A dodecomino in the magnetic field B = 1.5

· ■ ■ ■ ■
■ ■ ■ · ·
■ ■ ■ · ·
■ ■ · · ·

These unit squares have the origin at the picture's lower left corner. Bound the lowest eigenvalue λ₁ of the continuum (−i∇ − A)², with curl A = B and hard walls.

Bounds, including that on |A|, are rounded outwards (lower ones down, upper ones up). Percentages come from the printed bounds.

The flux is 1.5×12/2π = 2.86 quanta. Take A = B(0.1x − 0.6y + 1.1, 0.4x − 0.1y − 0.6).

hull corner | A/B | squared
(0, 0) | (1.1, −0.6) | 1.57
(2, 0) | (1.3, 0.2) | 1.73
(5, 3) | (−0.2, 1.1) | 1.25
(5, 4) | (−0.8, 1) | 1.64
(1, 4) | (−1.2, −0.6) | 1.8
(0, 3) | (−0.7, −0.9) | 1.3

So |A| ≤ 1.35B, and by the triangle inequality no √λₙ moves faster than 1.35 per unit of B. If the bound so carried for level n exceeds Ritz value n − 1, Lehmann–Goerisch restores tight lower bounds below n. Each step thus spends at least one level. At B = 0, where Lehmann–Goerisch starts the chain from Liu's bound on a higher level, 2.3064 ≤ λ₁ ≤ 2.3067. Each row carries one bound to the next field, checks it against the Ritz value below it, and encloses λ₁ there.

at the old B | new B | carried bound | Ritz | λ₁
λ₂₀ ≥ 28.06 | 0.02 | (√28.06 − 0.027)² ≥ 27.77 | λ₁₉ ≤ 27.46 | 2.306 to 2.307
λ₁₉ ≥ 27.22 | 0.1 | (√27.22 − 0.108)² ≥ 26.10 | λ₁₈ ≤ 25.88 | 2.307 to 2.308
λ₁₈ ≥ 25.64 | 0.21 | (√25.64 − 0.1485)² ≥ 24.15 | λ₁₇ ≤ 23.95 | 2.312 to 2.313
λ₁₇ ≥ 23.84 | 0.27 | (√23.84 − 0.081)² ≥ 23.05 | λ₁₆ ≤ 22.82 | 2.316 to 2.317
λ₁₆ ≥ 22.66 | 0.36 | (√22.66 − 0.1215)² ≥ 21.51 | λ₁₅ ≤ 21.32 | 2.324 to 2.325
λ₁₅ ≥ 21.25 | 0.46 | (√21.25 − 0.135)² ≥ 20.02 | λ₁₄ ≤ 19.84 | 2.335 to 2.336
λ₁₄ ≥ 19.78 | 0.52 | (√19.78 − 0.081)² ≥ 19.06 | λ₁₃ ≤ 18.94 | 2.343 to 2.344
λ₁₂ ≥ 18.71 | 0.68 | (√18.71 − 0.216)² ≥ 16.88 | λ₁₁ ≤ 16.78 | 2.369 to 2.370
λ₁₁ ≥ 16.67 | 0.86 | (√16.67 − 0.243)² ≥ 14.74 | λ₁₀ ≤ 14.59 | 2.406 to 2.407
λ₁₀ ≥ 14.54 | 0.95 | (√14.54 − 0.1215)² ≥ 13.62 | λ₉ ≤ 13.55 | 2.428 to 2.429
λ₉ ≥ 13.49 | 1 | (√13.49 − 0.0675)² ≥ 12.99 | λ₈ ≤ 12.90 | 2.441 to 2.443
λ₈ ≥ 12.86 | 1.14 | (√12.86 − 0.189)² ≥ 11.54 | λ₇ ≤ 11.45 | 2.481 to 2.483
λ₇ ≥ 11.41 | 1.19 | (√11.41 − 0.0675)² ≥ 10.95 | λ₆ ≤ 10.87 | 2.497 to 2.498
λ₆ ≥ 10.80 | 1.33 | (√10.80 − 0.189)² ≥ 9.593 | λ₅ ≤ 9.489 | 2.544 to 2.545
λ₅ ≥ 9.399 | 1.5 | (√9.399 − 0.2295)² ≥ 8.044 | λ₄ ≤ 7.689 | 2.60754 to 2.60787

After 15 steps with 1426 quintic functions (5.3 s), 2.60754 ≤ λ₁ ≤ 2.60787, a width of 0.11% of the magnetic shift, which is about 2.60787 − 2.3064 = 0.30147. Also 4.186 ≤ λ₂ ≤ 4.188 and 6.259 ≤ λ₃ ≤ 6.262. The Landau bound λ₁ ≥ B reaches 58% of λ₁, and the diamagnetic bound, which is the field-free 2.3064, reaches 88%. Uncertified, the field-free state has the position covariance C ≈ [0.297, 0.132; 0.132, 0.396], so its shift B² det C/tr C ≈ 0.325 in the best linear gauge is 1.08 times the true one.